Exactly solvable pieces for the spin-1 Heisenberg model on the CdSO₄ net, J = (1, −1/3)

Spins 1 sit on the infinite CdSO₄ net (layers of parallel chains, stacked crosswise). Its 3D cell has two sites (A1, A2), and A1(1,0,0) is A1 shifted by (1,0,0) cells. Each cell's four bonds form two symmetry classes:
class 1, J₁ = 1: A1–A1(1,0,0), A2–A2(0,1,0) (making chains)
class 2, J₂ = −1/3: A1–A2, A1–A2(0,0,1) (making chains)
H = Σ J Sᵢ·Sⱼ counts each bond once, with ħ = 1. Bound the ground-state energy per site, e.

Decimal bounds are rounded outwards (lower ones down, upper ones up). Gaps and percentages come from the printed numbers.

Let cₖ be the mean of ⟨S·S⟩ over class k. The classes have 1 and 1 bonds per site, so e = c₁ − (1/3)c₂. An operator inequality on a small piece, averaged over its symmetry copies, constrains c₁ and c₂ in any state. Minimizing e under such constraints gives a lower bound. A piece's sites are numbered as listed, and a sum of spins shares its letter with its quantum number.

Single bonds allow −2 ≤ c₁, c₂ ≤ 1, so e ≥ −7/3, with the optimum c = (−2, 1).

Stars.
(a) On the two-arm star {A1, A1(1,0,0), A1(−1,0,0)}, K = S₂+S₃ and T = S₁+K give S₁·K = (1/2)T(T+1) − (1/2)K(K+1) − 1, with minimum −3 at (K, T) = (2, 1) (next −2 at (1, 0), then −1 at (1, 1) and (2, 2)). Its two bonds of class 1 give 2c₁ ≥ −3, which the last optimum's −4 violates.
By c₂ ≤ 1 and (a), e = (1/3)(−c₂) + (1/2)(2c₁) ≥ −1/3 − 3/2 = −11/6, now at c = (−3/2, 1).

Trial states give upper bounds.
Put the whole cell up, reversing with each step along the first or second axis. Then 2 of 2 and 0 of 2 bonds are antiparallel, so c = (−1, 1) and e ≤ −4/3 < −1.3333.
On each antiparallel bond, with i up and j down, now apply exp(−2iθ SˣᵢSʸⱼ), and write s = sin θ, u = cos θ. These gates commute, and a partner of spin S shortens a site's mean spin by u^(2S). Summing 2S over a site's partners gives m = 4. With g = uᵐ⁻¹, a gated bond's ⟨S·S⟩ is multiplied by gᵢgⱼ + s(gᵢ + gⱼ), and any other's by u^(2S) for each partner that its ends don't share:
  c₁ = −u⁶ − 2su³
  c₂ = u⁸
At s = 0.21, c ≈ (−1.26597, 0.83493) and e ≤ −1.5442.

Each row keeps the pieces above it, except in the last column. Gaps run from the exact fractions above to the −1.5442 of the gated state, relative to its magnitude.
pieces added | inequalities kept for these pieces (the strongest for each left side) | e ≥ | gap | e ≥ from these and single bonds
single bonds | 4 | −2.3334 | 51% | −2.3334
stars | 5 | −1.8334 | 19% | −1.8334
Of the inequalities kept in all rows together, four aren't printed above, as no bound in the table needs them.

So −1.8334 ≤ e ≤ −1.5442. The gated state leaves slack 0.1651 in c₂ ≤ 1 and 0.4681 in (a). Multiplied by 1/3 and 1/2, that is 19% and 81% of the gap of 0.2892. With e ≤ −1.5442, the inequalities above force −1.500 ≤ c₁ ≤ −1.210; c₂ ≥ 0.132. Separable pairs have c₁ ≥ −1, so there are entangled bonds in class 1.